Ground-state bootstrap of three coupled Kerr oscillators

Bosonic modes a, b and c have, with no cut-off on the number of quanta,
  H = a†²a² + a†a + 2b†²b² + 2c†²c² − 2c†c + 0.5(a†b + b†a) − 0.25(a†c† + ac).
Bound its lowest eigenvalue E₀ on both sides.

Bounds, including derived ones, are rounded outwards (lower ones down, upper ones up). Widths and growth factors come from the printed numbers.

H conserves a†a + b†b − c†c. Means are taken in a ground state, averaged over all phase rotations that fix H and complex conjugation, so they are real. The equations of motion are
  [a, H] = 2a†a² + a + 0.5b − 0.25c†
  [b, H] = 4b†b² + 0.5a
  [c, H] = 4c†c² − 0.25a† − 2c
Stationarity, ⟨[O, H]⟩ = 0, gives
  O = a†b: −2⟨a†b†a²⟩ + 4⟨b†²ab⟩ + 0.5⟨a†a⟩ − ⟨b†a⟩ − 0.5⟨b†b⟩ + 0.25⟨bc⟩ = 0
  O = ac: 2⟨a†a²c⟩ + 4⟨c†ac²⟩ − 0.25⟨a†a⟩ − ⟨ac⟩ + 0.5⟨bc⟩ − 0.25⟨c†c⟩ − 0.25 = 0
No operator lowers the ground energy, so ⟨O†[H, O]⟩ ≥ 0:
  O = a: −2⟨a†²a²⟩ − ⟨a†a⟩ − 0.5⟨b†a⟩ + 0.25⟨ac⟩ ≥ 0
  O = a†: 2⟨a†²a²⟩ + 5⟨a†a⟩ + 0.5⟨b†a⟩ − 0.25⟨ac⟩ + 1 ≥ 0
  O = b: −4⟨b†²b²⟩ − 0.5⟨b†a⟩ ≥ 0
  O = b†: 4⟨b†²b²⟩ + 0.5⟨b†a⟩ + 8⟨b†b⟩ ≥ 0
  O = a†a: −0.5⟨b†a⟩ + 0.25⟨ac⟩ ≥ 0
  O = a†b: 2⟨a†²b†a²b⟩ − 4⟨a†b†²ab²⟩ − 0.5⟨a†b†a²⟩ + 5⟨a†b†ab⟩ + 0.5⟨b†²ab⟩ − 0.25⟨b†abc⟩ − 4⟨b†²b²⟩ − 0.5⟨b†a⟩ + ⟨b†b⟩ ≥ 0

For a short certificate, H equals −2.4 + 0.9824(a†²)(a²) + 1.695(b†²)(b²) + Σ v†Gv, where the positive pivots of G's Gaussian elimination show that it is a sum of squares:
  v = (ac, c†c, b†b, a†a, a†c†, 1), G = [0.0973, 0.201, 0, −0.00465, 0, −0.245; 0.201, 2, 0, −0.06215, −0.201, −2.0135; 0, 0, 0.305, 0, 0, −0.3025; −0.00465, −0.06215, 0, 0.0176, 0.00465, 0.0567; 0, −0.201, 0, 0.00465, 0.027, 0.19135; −0.245, −2.0135, −0.3025, 0.0567, 0.19135, 2.373], pivots ≈ 0.097, 1.6, 0.31, 0.016, 0.0012, 0.021
    v†Gv = 0.0176a†²a² + 0.305b†²b² + 2c†²c² + 0.158a†a − 0.25(a†c† + ac) − 0.3b†b − 2c†c + 2.4
  v = (b, a), G = [0.3, 0.5; 0.5, 0.842], pivots ≈ 0.30, 0.0087
    v†Gv = 0.842a†a + 0.5(a†b + b†a) + 0.3b†b
So E₀ ≥ −2.4.

By themselves, squares O†O with O above degree 2 add nothing, since their leading terms can't cancel. They count in the rows that impose both ⟨O†O⟩ ≥ 0 and ⟨O†[H, O]⟩ ≥ 0. The table has the least and greatest ⟨H⟩ that the constraints allow, for all O up to a degree, from exactly checked semidefinite duals. The width between them is relative to 1.67, the best upper bound's gain over the best coherent state, whose energy is about −0.585.

constraints | free moments | lower | upper | width | seconds
squares only | 27 | −2.2581 | none | — | 0.09
both, degree 2 | 51 | −2.2581 | −0.33 | 1.2 | 0.3
both, degree 3 | 124 | −2.256837 | −2.04 | 0.13 | 3

A trial state with 18 oscillator states a mode gives E₀ ≤ −2.256812. With constraints left out at degree 3, each bound's distance from the opposite end of the best interval, [−2.256837, −2.256812], grows by the factor in brackets:

restriction | lower | upper
O above degree 2 only annihilates | −2.25766 (×34) | −0.67 (×7.3)
O above degree 2 has at most one creation operator | −2.25711 (×12) | −1.19 (×4.9)
no O above degree 2 mixes modes | −2.2581 (×52) | −1.53 (×3.4)
⟨O†[H, O]⟩ ≥ 0 only to degree 2, stationarity kept | −2.25707 (×10) | −1.20 (×4.9)
⟨O†O⟩ only to degree 2 | −2.25720 (×16) | −1.70 (×2.6)

With ⟨H⟩ at most the trial state's energy, the constraints bound other means, beside uncertified values.

mean of | certified at degree 3 | an optimum with squares only
a†a | [0.16792, 0.16794] | 0.17
b†b | [0.84491, 0.84506] | 0.84
c†c | [1.01294, 1.01332] | 1.02
a†²a² | [0.003978, 0.003983] | 0.0035
a†b + b†a | [−0.72779, −0.72772] | −0.73
a†b†ab | [0.01270, 0.01274] | 0.015

The best coherent state, rounded to a = −0.3, b = 0.3 and c = −0.7, gives E₀ ≤ −0.580. On the Fock states |0, 0, 0⟩, |0, 1, 1⟩, |1, 0, 1⟩, |1, 1, 2⟩, |2, 0, 2⟩,
  H = [0, 0, −0.25, 0, 0; 0, −2, 0.5, −0.25√2, 0; −0.25, 0.5, −1, 0, −0.5; 0, −0.25√2, 0, 1, 0.5√2; 0, 0, −0.5, 0.5√2, 4],
and the vector (−0.05, 1, −0.43, 0.12, −0.05) gives E₀ ≤ −2.2553. The ratio ⟨a†²a²⟩/⟨a†a⟩² is in [0.1410, 0.1413], so the number distribution is narrower than Poisson's. The covariance of a†a and b†b is negative, in [−0.12922, −0.12913].